Squares of spin sums for a Heisenberg magnet on a graph of six sites and ten bonds

Site i has spin sᵢ and spin vector Sᵢ (ħ = 1). Enclose the lowest eigenvalue E₀ of
  (a) H = S₁·S₂ + S₁·S₃ + S₁·S₄ + S₂·S₄ + S₂·S₅ + S₂·S₆ + S₃·S₄ + S₃·S₅ + S₃·S₆ + S₄·S₆, with all spins 5/2
  (b) H = 3S₁·S₂ + 3S₁·S₃ + 3S₁·S₄ + 3S₂·S₄ + 2S₂·S₅ + 2S₂·S₆ + 3S₃·S₄ + 2S₃·S₅ + 2S₃·S₆ + 2S₄·S₆, with all spins 2

Bounds are rounded outwards (lower ones down, upper ones up). Percentages come from the rounded numbers as printed, and those for product states are rounded up.

(a) Each Sᵢ² is a number, so any diagonal may be added to the matrix of couplings. The diagonal (2, 3, 3, 1, 2, 2) makes it positive semidefinite:
  2H + 2S₁² + 3S₂² + 3S₃² + S₄² + 2S₅² + 2S₆² = (1/2)(S₂ + S₃ + 2S₅)² + (1/2)(2S₁ + S₂ + S₃ + S₄)² + (1/2)(S₂ + S₃ + S₄ + 2S₆)² + (3/2)(S₂ − S₃)².
So E₀ ≥ −[2·(35/4) + 3·(35/4) + 3·(35/4) + 35/4 + 2·(35/4) + 2·(35/4)]/2 = −455/8 = −56.875. Not every square can vanish:
  (S₂ + S₃ + 2S₅)² ≥ 5. With A = S₂ + S₃ and B = S₅ it equals 2(A + B)² − A² + 2B², which is least when A + B, A and B have the spins 3/2, 4 and 5/2.
  (2S₁ + S₂ + S₃ + S₄)² ≥ 19/4. With A = S₁ and B = S₂ + S₃ + S₄ it equals 2(A + B)² + 2A² − B², which is least when the spins are 2, 5/2 and 9/2.
  (S₂ + S₃ + S₄ + 2S₆)² ≥ 19/4. With A = S₂ + S₃ + S₄ and B = S₆ it equals 2(A + B)² − A² + 2B², which is least when the spins are 2, 9/2 and 5/2.
  (S₂ − S₃)² ≥ 5. With A = S₂ and B = S₃ it equals −(A + B)² + 2A² + 2B², which is least when the spins are 5, 5/2 and 5/2.
This adds [(1/2)·5 + (1/2)·(19/4) + (1/2)·(19/4) + (3/2)·5]/2, and E₀ ≥ −99/2 = −49.5.

For an upper bound, take coherent spins in a plane, with sites 1 to 6 at 0°, 150°, 150°, 240°, 330°, 0°. Each bond gives its coupling times sᵢsⱼ times a cosine. Leaving out any zeros, ⟨H⟩ = (25/4)·(−√3/2) + (25/4)·(−√3/2) + (25/4)·(−1/2) + (25/4)·(−1) + (25/4)·(−√3/2) + (25/4)·(−1) + (25/4)·(−√3/2) + (25/4)·(−1/2) = −75/4 − 25√3/2 ≤ −40.4006. For classical vectors of lengths sᵢ the same identity gives H ≥ −325/8, so no product state is more than 0.6% deeper.

To do better, take the state with
  S₂ + S₃ + S₄ (spin 15/2) and S₁ + S₅ + S₆ (spin 15/2) coupled to spin 0, with scalar product −255/4
In a group of sites at its largest spin p, Sᵢ acts as sᵢ/p times the group's spin, and an inner bond gives sᵢsⱼ. This gives ⟨H⟩ = −85/12 − 85/12 − 85/12 + 25/4 − 85/12 − 85/12 + 25/4 − 85/12 − 85/12 − 85/12 = −265/6 ≤ −44.1666.

Hence −49.5 ≤ E₀ ≤ −44.1666, a gap of 12% of the trial energy's depth below the spectrum's mean (at 0).

(b) The diagonal (5, 8, 8, 3, 4, 7/2) makes the couplings positive semidefinite:
  2H + 5S₁² + 8S₂² + 8S₃² + 3S₄² + 4S₅² + (7/2)S₆² = (S₂ + S₃ + 2S₅)² + (1/5)(5S₁ + 3S₂ + 3S₃ + 3S₄)² + (2/15)(3S₂ + 3S₃ + 3S₄ + 5S₆)² + (1/6)S₆² + 4(S₂ − S₃)².
So E₀ ≥ −[5·6 + 8·6 + 8·6 + 3·6 + 4·6 + (7/2)·6]/2 = −189/2 = −94.5. Also
  (S₂ + S₃ + 2S₅)² ≥ 4. With A = S₂ + S₃ and B = S₅ it equals 2(A + B)² − A² + 2B², which is least when the spins are 1, 3 and 2.
  (5S₁ + 3S₂ + 3S₃ + 3S₄)² ≥ 18. With A = S₁ and B = S₂ + S₃ + S₄ it equals 15(A + B)² + 10A² − 6B², which is least when the spins are 1, 2 and 3.
  (3S₂ + 3S₃ + 3S₄ + 5S₆)² ≥ 18. With A = S₂ + S₃ + S₄ and B = S₆ it equals 15(A + B)² − 6A² + 10B², which is least when the spins are 1, 3 and 2.
  S₆² ≥ 6, as its spin is at least 2.
  (S₂ − S₃)² ≥ 4. With A = S₂ and B = S₃ it equals −(A + B)² + 2A² + 2B², which is least when the spins are 4, 2 and 2.
This adds [4 + (1/5)·18 + (2/15)·18 + (1/6)·6 + 4·4]/2, and E₀ ≥ −81.

For an upper bound, take coherent spins in a plane, with sites 1 to 6 at 0°, 150°, 150°, 270°, 330°, 0°. Then ⟨H⟩ = 12·(−√3/2) + 12·(−√3/2) + 12·(−1/2) + 8·(−1) + 8·(−√3/2) + 12·(−1/2) + 8·(−1) + 8·(−√3/2) = −28 − 20√3 ≤ −62.6410. For classical vectors the same identity gives H ≥ −63, so no product state is more than 0.6% deeper.

To do better, take the state with
  S₂ + S₃ (spin 4) and S₁ + S₄ + S₅ + S₆ (spin 8) coupled to spin 4 up, with scalar product −36 and ⟨S₁ᶻ⟩ = ⟨S₄ᶻ⟩ = ⟨S₅ᶻ⟩ = ⟨S₆ᶻ⟩ = 9/5, ⟨S₂ᶻ⟩ = ⟨S₃ᶻ⟩ = −8/5
The moments follow from a rule: if spins p and q are coupled to total spin S with Sᶻ = S, the first has the mean z component [S(S+1) + p(p+1) − q(q+1)]/(2S + 2). This gives ⟨H⟩ = 3·(−9/2) + 3·(−9/2) + 3·4 + 3·(−9/2) + 2·(−9/2) + 2·(−9/2) + 3·(−9/2) + 2·(−9/2) + 2·(−9/2) + 2·4 = −70.

Hence −81 ≤ E₀ ≤ −70, a gap of 16% of the trial energy's depth below the spectrum's mean (at 0). Numerically (uncertified) E₀ ≈ −74.5837, so the lower bound has 58% of the slack.